Size consistency of a 2-RDM bound: 4 electrons in 4 orbitals of MgN⁻ at 1.71 Å, far from 3 electrons in 3 orbitals of GaN⁻ at 1.90 Å

A. MgN⁻, with its nuclei 1.71 Å apart along z. We keep 4 electrons in 4 localized ROHF/cc-pVDZ orbitals of the triplet, and freeze the other 16. Filled in the mean field: 1 = s(Mg). Half filled: 2 = py(N), 3 = pz(N). Empty: 4 = px(Mg).

B. GaN⁻, with its nuclei 1.90 Å apart along z. We keep 3 electrons in 3 localized ROHF/def2-SVP orbitals of the doublet, and freeze the other 36. Filled in the mean field: 5 = π(Ga–N). Half filled: 6 = σ(Ga–N). Empty: 7 = π*(Ga–N).

H = Σ h_pq E_pq + ½ Σ (pq|rs)(E_pq E_rs − δ_qr E_ps), where E_pq = a_p†a_q + b_p†b_q, and a and b annihilate up and down electrons. Our bounds are for this finite model, defined by these rounded integrals, with h_pq = h_qp, (pq|rs) = (qp|rs) = (rs|pq) and all others zero. All energies are in millihartree.
h11 = −689, h22 = −1228, h33 = −1223, h44 = −621, h55 = −1022, h66 = −1119, h77 = −539, h13 = 152, h57 = 260
(11|11) = 258, (11|22) = 200, (11|33) = 201, (11|44) = 235, (22|22) = 633, (22|33) = 572, (22|44) = 257, (33|33) = 638, (33|44) = 257, (44|44) = 255, (55|55) = 482, (55|66) = 469, (55|77) = 325, (66|66) = 565, (66|77) = 319, (77|77) = 316
(12|12) = 3, (13|13) = 18, (14|14) = 46, (23|23) = 32, (24|24) = 4, (34|34) = 6, (56|56) = 25, (57|57) = 93, (67|67) = 11
(11|13) = 6, (22|13) = −74, (33|13) = −84, (44|13) = −10, (55|57) = −131, (66|57) = −134, (77|57) = −24
(12|23) = −6, (14|34) = 5, (56|67) = −11

A and B are so far apart that they don't interact, but we treat them as one system, with one electron removed, so N = 6. Does the error of a lower bound add over the two, and how cheaply can we bound the energy E of the lowest triplet to within 0.7, using no density matrix that covers a whole molecule? The variational 2-RDM (two-electron reduced density matrix) lower bound, or bootstrap, is a semidefinite program. Its unknowns are the one- and two-body moments (expectation values), and it minimizes ⟨H⟩ under conditions that the true state meets. The moments that it finds, the minimizer, need not be those of any state. They can be taken real, and averaged over spin rotations, the changes of orbitals' signs that leave H unchanged and a common phase of A's orbitals. For an open shell, averaging over rotations makes the program smaller but the bound weaker. We start with the sum rules ⟨N⟩ = 6, ⟨E_pq N⟩ = 6⟨E_pq⟩ and ⟨S²⟩ = 2, and with ⟨O†O⟩ ≥ 0 for every O that removes two electrons (the P condition), adds two (Q) or moves one (G). At each step we try further conditions, going on to larger ones, up to a limit, if none gains much. We shortlist them by their results, and from that list keep the cheapest that meets the target, or else the cheapest that gains at least two thirds as much as the best.

For orbital 1, say, α1 = a1†a1, β1 = b1†b1, α1′ = 1 − α1, n1 = E11, m1 = 2 − n1, q1 = n1 − 1, S1 is its spin, and z1, s1 and d1 project on zero, single and double occupation. A configuration lists the number of electrons in each orbital. The upper bound comes from a trial state, here the lowest triplet eigenvector, at −4022.29. Its main configurations, with their weights rounded down, are 1110210 79.5%, 2100210 13.7%, 1110012 3.4%, 1110111 2.0%, 2100012 0.59%, 2100111 0.36%. Numbers are computed in floating point unless they are called proved. Proved bounds are rounded outwards. Unproved energies and gains can be off by 1 in their last digit, as we round them so that they add up. Working uses the printed numbers, an expectation value given without working uses the unrounded moments, and a 0 may be a small number rounded.

The best way to share the electrons is A with 3 electrons and spin ½, at −2233.42, and B with 3 electrons and spin ½, at −1788.87. On each alone, P, Q and G leave gaps of 2.90 and 1.33, which add up to 4.23. H has no terms that link A and B, so equally good minimizers can differ in the moments that do, and a difference or violation there may cost no energy.

Step 1. P, Q and G give −4074.09, which leaves a gap of 51.80. We show a few of the moments, rounded, in units of 10⁻³. We mostly pick ones that differ a lot from the trial state's, or that a test below depends on.
moment | meaning | trial state | minimizer
m5 | holes in π(Ga–N) of B | 105 | 778
n7 | electrons in π*(Ga–N) of B | 105 | 52
m5q6 | holes in π(Ga–N) of B times excess electrons in σ(Ga–N) of B | 0 | 405
S2·S6 | spin correlation of py(N) of A and σ(Ga–N) of B | 201 | −120
E75 | an electron from π(Ga–N) of B to π*(Ga–N) of B | 114 | −203
E41² | a pair from s(Mg) of A to px(Mg) of A | −17 | −194
E75m5 | an electron from π(Ga–N) of B to π*(Ga–N) of B, times holes in π(Ga–N) of B | −30 | −140
Against the trial state, the minimizer changes the terms of H that move no electrons by −78.8. Among the others, it saves most on moving an electron from π(Ga–N) of B to π*(Ga–N) of B (−16.5), then a pair from s(Mg) of A to px(Mg) of A (−8.2).

From the trial state to the minimizer, A's mean number of electrons goes 3.0000 → 3.4561, its variance 0.0000 → 0.0050 and its squared spin 0.7500 → 1.3909. A's energy changes by −27.873, and B's by −23.924.

At each step we separately build a bound on each molecule's own energy, and may reserve a numbered test for one of them, even if other kinds of test promise more. To find the other numbered tests, we scan thousands of simple inequalities at the minimizer, and pick a few that it breaks, favouring short ones with a large estimated gain.

(1) X = m5 − q6 − n7, or 3 less the electrons in molecule B, takes integer values, so X² ≥ X.
⟨X⟩ = ⟨m5 − q6 − n7⟩ = 778 − 270 − 52 = 456
⟨X²⟩ = ⟨1 + m5 + n7 + 2 z5 − s6 + 2 d7 − 2 m5q6 − 2 m5n7 + 2 q6n7⟩ = 1000 + 778 + 52 + 2(33) − 729 + 2(6) − 2(405) − 2(93) + 2(15) = 213
⟨½X(X − 1)⟩ = ½(213) − ½(456) = −121.5, which is impossible. The trial state gives 0.

(2) X = α6 + β6 + α7 − α5′ − β5′ takes integer values, so X(X − 1) ≥ 0.
⟨½X(X − 1)⟩ = ⟨α5′ + β5′ + α5′β5′ − α5′α6 − β5′α6 − α5′β6 − β5′β6 − α5′α7 − β5′α7 + α6β6 + α6α7 + β6α7⟩ = 389 + 389 + 33 − 273 − 318 − 318 − 273 − 25 − 21 + 271 + 19 + 15 = −112, which is impossible. The trial state gives 0.

(3) Let F be the part of H on molecule B.
Diagonalizing it for each number of electrons and spin that can occur there, and rounding down to eighths, shows that F is at least: (0, 0) 0, (1, ½) −1135.375, (2, 0) −1688.625, (2, 1) −1744.625, (3, ½) −1788.875, (3, 3/2) −1696, (4, 0) −1546, (4, 1) −1462, (5, ½) −901.375, (6, 0) 197.
With X = n5 + n6 + n7 − 3, it follows that F ≥ L = −1788.875 − 44 X. This is a subsystem constraint.
As plain numbers, the minimizer has ⟨F⟩ = −1812.79 and ⟨X⟩ = −0.4561, so ⟨F − L⟩ = −1812.79 + 1788.875 + 44(−0.4561) ≈ −43.98, which is impossible. The trial state gives 0.01.

Erdahl's T1 condition is ⟨O†O + OO†⟩ ≥ 0 for any sum O of products of three annihilators. The three-body terms cancel. T2 is like T1, but for products of a creator followed by two annihilators. T2′ extends T2 by letting each of its two squares add its own single annihilators, on any of the same orbitals, to O. Braces limit O to some orbitals. Three sets in braces give the orbitals for each of O's three factors. Doublet or quartet limits O to that spin. We can ask that a few orbitals have a positive reduced density matrix, with only the electron numbers and spins that the other orbitals can complete. Its higher moments are new unknowns, shared with any other condition on those orbitals.
A condition's cost is its number of Lagrange multipliers: one for an equation or inequality, and r(r + 1)/2 for each spin block with r rows, which makes 3724 for P, Q and G. Its least eigenvalue is that of its matrix at the current minimizer, in the moments' units, with a row for each distinct product of operators. Its gain is the rise in the bound when we add it and solve again. A density matrix has a row for each allowed state. Higher moments are chosen to make the least eigenvalue as large as possible, even where kept conditions share them.
We usually include T1 or T2 on one whole molecule, drawn at random. To search for good orbitals for another condition, we estimate the gains of many choices, solve with up to three of the most promising, and list the best. Other candidates may just take the orbitals of a numbered test. In all we solve with 16 conditions, and list 11.
condition | cost | least eigenvalue | gain
(3) alone | 1 | – | 41.41
(1) alone | 1 | – | 40.90
(2) alone | 1 | – | 26.30
doublet T1 on {1}{1,3}{3,4} | 15 | −51 | 9.44
T1 on {1,3}{1,3}{1,4} | 22 | −51 | 9.70
(1) for every choice of orbitals | 35 | – | 41.71
T2′ on {1,3} | 81 | −23 | 1.01
density matrix of {1,3,4} | 104 | −3.4 | 10.03
(2) for every choice of orbitals | 105 | – | 29.31
quartet T2 on {1,2,3}†{1,3,4}{2,3,4} | 171 | −24 | 0.36
T2 on {5,6,7} | 423 | −5.5 | 0.22
We keep (3) alone, and the gap falls to 10.39.

Step 2. The unit is now 10⁻⁴.
moment | meaning | trial state | minimizer
m5 | holes in π(Ga–N) of B | 1053 | 7744
q1 | excess electrons in s(Mg) of A | 1451 | 2941
q1n4 | excess electrons in s(Mg) of A times electrons in px(Mg) of A | −9 | −647
S2·S6 | spin correlation of py(N) of A and σ(Ga–N) of B | 2009 | −74
E75 | an electron from π(Ga–N) of B to π*(Ga–N) of B | 1141 | −616

A's mean number of electrons goes 3.0000 → 3.2573, its variance 0.0000 → 0.0043 and its squared spin 0.7500 → 1.1556. A's energy changes by −21.705, and B's by +11.313.

(4) X = α1 + β1 + α3 + β3 + α4 − 2 takes integer values, so X(X − 1) ≥ 0.
⟨½X(X − 1)⟩ = ⟨3 − 2 α1 − 2 β1 − 2 α3 − 2 β3 − 2 α4 + α1β1 + α1α3 + β1α3 + α1β3 + β1β3 + α1α4 + β1α4 + α3β3 + α3α4 + β3α4⟩ = 30000 − 2(6471) − 2(6471) − 2(4417) − 2(4417) − 2(327) + 3095 + 1035 + 3965 + 3965 + 1035 + 3 + 1 + 211 + 175 + 87 = −634, which is impossible. The trial state gives 4.7.

(5) X = q1 + q3 + n4, the electrons in s(Mg) of A, pz(N) of A and px(Mg) of A less 2, takes integer values, so X² ≥ X.
⟨X⟩ = ⟨q1 + q3 + n4⟩ = 2941 + (−1165) + 655 = 2431
⟨X²⟩ = ⟨2 + n4 − s1 − s3 + 2 d4 + 2 q1q3 + 2 q1n4 + 2 q3n4⟩ = 20000 + 655 − 6751 − 8412 + 2(132) + 2(−1775) + 2(−647) + 2(−131) = 650
⟨½X(X − 1)⟩ = ½(650) − ½(2431) = −890.5, which is impossible. The trial state gives 0.

The Brillouin conditions are ⟨[H, E_pq]⟩ = 0, which holds in any eigenstate.
We solve with 16 conditions, and list 11.
condition | cost | least eigenvalue | gain
(5) alone | 1 | – | 0.98
density matrix of {1,3} | 15 | −113 | 0.97
Brillouin conditions | 21 | – | 0.00
(1) for every choice of orbitals | 35 | – | 7.30
doublet T1 on {1,3}{1,3}{1,2,4} | 55 | −522 | 3.69
T2′ on {1,3} | 81 | −316 | 0.55
density matrix of {1,3,4} | 104 | −35 | 2.62
(4) for every choice of orbitals | 105 | – | 2.54
T2 on {1,2,3}†{1}{1,2,3} | 141 | −504 | 2.28
quartet T2 on {1,2,3}†{1,3,7}{2,3,7} | 171 | −262 | 0.43
T2 on {1,2,3,4} | 2380 | −540 | 3.54
We keep (1) for every choice of orbitals, and the gap falls to 3.09.

Step 3.
moment | meaning | trial state | minimizer
q6 | excess electrons in σ(Ga–N) of B | 0 | 2864
s6 | σ(Ga–N) of B singly occupied | 10000 | 6991
q2q3 | excess electrons in py(N) of A times excess electrons in pz(N) of A | 0 | 22
S1·S3 | spin correlation of s(Mg) of A and pz(N) of A | −5013 | −6158
E31 | an electron from s(Mg) of A to pz(N) of A | −4082 | −4386

A's mean number of electrons goes 3.0000 → 3.0021, its variance 0.0000 → 0.0021 and its squared spin 0.7500 → 0.8140. A's energy changes by −3.17, and B's by +0.08.

(6) W = 3 S1·S3 − 5 S2·S3 vanishes unless pz(N) of A has an unpaired electron. If only orbital 1 has one too, W ≥ −9/4, and if only 2 has, W ≥ −5/4. If both have, W is −½ in the quartet and −3 or 4 in the doublets. So W ≥ −3 s3.
⟨3 s3 + 3 S1·S3 − 5 S2·S3⟩ = 3(8379) + 3(−6158) − 5(2072) = −3697, which is impossible. The trial state gives 368.

(7) An orbital that is empty or doubly occupied acts as a spin ½ (Anderson's pseudospin), which adding a pair flips. W = ¼[(n2 − 1)(n3 − 1) − (E23² + E32²)] is a product of the pseudospins of py(N) of A and pz(N) of A. It is ¼ or −¾ if neither is singly occupied, and otherwise 0. So W ≤ ¼(1 − s2).
⟨¼(1 − s2) − W⟩ = ⟨¼ − ¼ s2 − ¼ q2q3 + ½ E32²⟩ = 2500 − ¼(9996) − ¼(22) + ½(−7) = −8, which is impossible. The trial state gives 0.

(8) Let F be the part of H on molecule A.
Diagonalizing it for each number of electrons and spin that can occur there shows that F is at least: (0, 0) 0, (1, ½) −1263.25, (2, 0) −1891.75, (2, 1) −1942.75, (3, ½) −2233.5, (3, 3/2) −2220, (4, 0) −2193.5, (4, 1) −2256, (4, 2) −2148, (5, ½) −1929.125, (5, 3/2) −1943.5, (6, 0) −1311.5, (6, 1) −1373.125, (7, ½) −500.25, (8, 0) 932.
With X = n1 + n2 + n3 + n4 − 3 and T = S1 + S2 + S3 + S4, it follows that F ≥ L = −2238.75 − 157 X + 128 X² + 5 T².
As plain numbers, the minimizer has ⟨F⟩ = −2236.59, ⟨X⟩ = 0.0021, ⟨X²⟩ = 0.0021 and ⟨T²⟩ = 0.814, so ⟨F − L⟩ = −2236.59 + 2238.75 + 157(0.0021) − 128(0.0021) − 5(0.814) ≈ −1.85, which is impossible. The trial state gives 1.58. Mixing in 1.85/3.43 ≈ 54% of the trial state would repair it, so alone it can close at most that much of the gap.

We solve with 16 conditions, and list 10.
condition | cost | least eigenvalue | gain
(7) alone | 1 | – | 0.01
(8) alone | 1 | – | 0.62
density matrix of {2,3} | 15 | −4.0 | 0.02
doublet T1 on {1,2,3} | 36 | −667 | 1.90
T1 on {5,6,7} | 37 | −161 | 0.00
T1 on {1,2,3} | 37 | −667 | 2.95
quartet T2 on {1,2,3} | 45 | −431 | 1.07
doublet T1 on {1,3}{1,3}{1,2,4} | 55 | −667 | 1.83
T2′ on {1,3} | 81 | −25 | 0.03
density matrix of {1,2,3} | 104 | −80 | 2.99
We keep T1 on {1,2,3}, and the gap falls to 0.14.

In place of our additions, the density matrices of {1,2,3,4} and {5,6,7} would treat each molecule exactly, cost 982 and leave 0.00. Since H conserves A's number of electrons, we could also fix it with further sum rules, and take the least of the bounds for all possible numbers. For those nearest the trial state's, P, Q and G alone then give −3488.62 for 2, −4026.87 for 3 and −4000.78 for 4.

Our three additions cost 73, and meet the target. Leaving out each addition in turn would lose 8.86, 8.30 and 2.95. For comparison, P, Q and G would leave 38.48 with all of T1 at a cost of 6958, or 44.43 with all of T2′ at a cost of 74781.

For the member of the multiplet with Sz = S, which S₊ annihilates, instead of the average over rotations, P, Q and G alone would cost 10675 and leave an energy gap of 47.57.

For the conditions that we kept, the Lagrange multipliers write H as a constant plus terms with nonnegative expectation values (a sum-of-squares certificate, too long to print). Rounding them and the trial state, checking in exact arithmetic and rounding the result outwards proves −4022.43 ≤ E ≤ −4022.28.
Evaluating the certificate in the trial state shows where the remaining gap is, rounded so as to add up: 0.02 in P, 0.01 in Q, 0.07 in G, 0.01 in (3) and 0.03 in T1 on {1,2,3}. The other condition has under 0.01.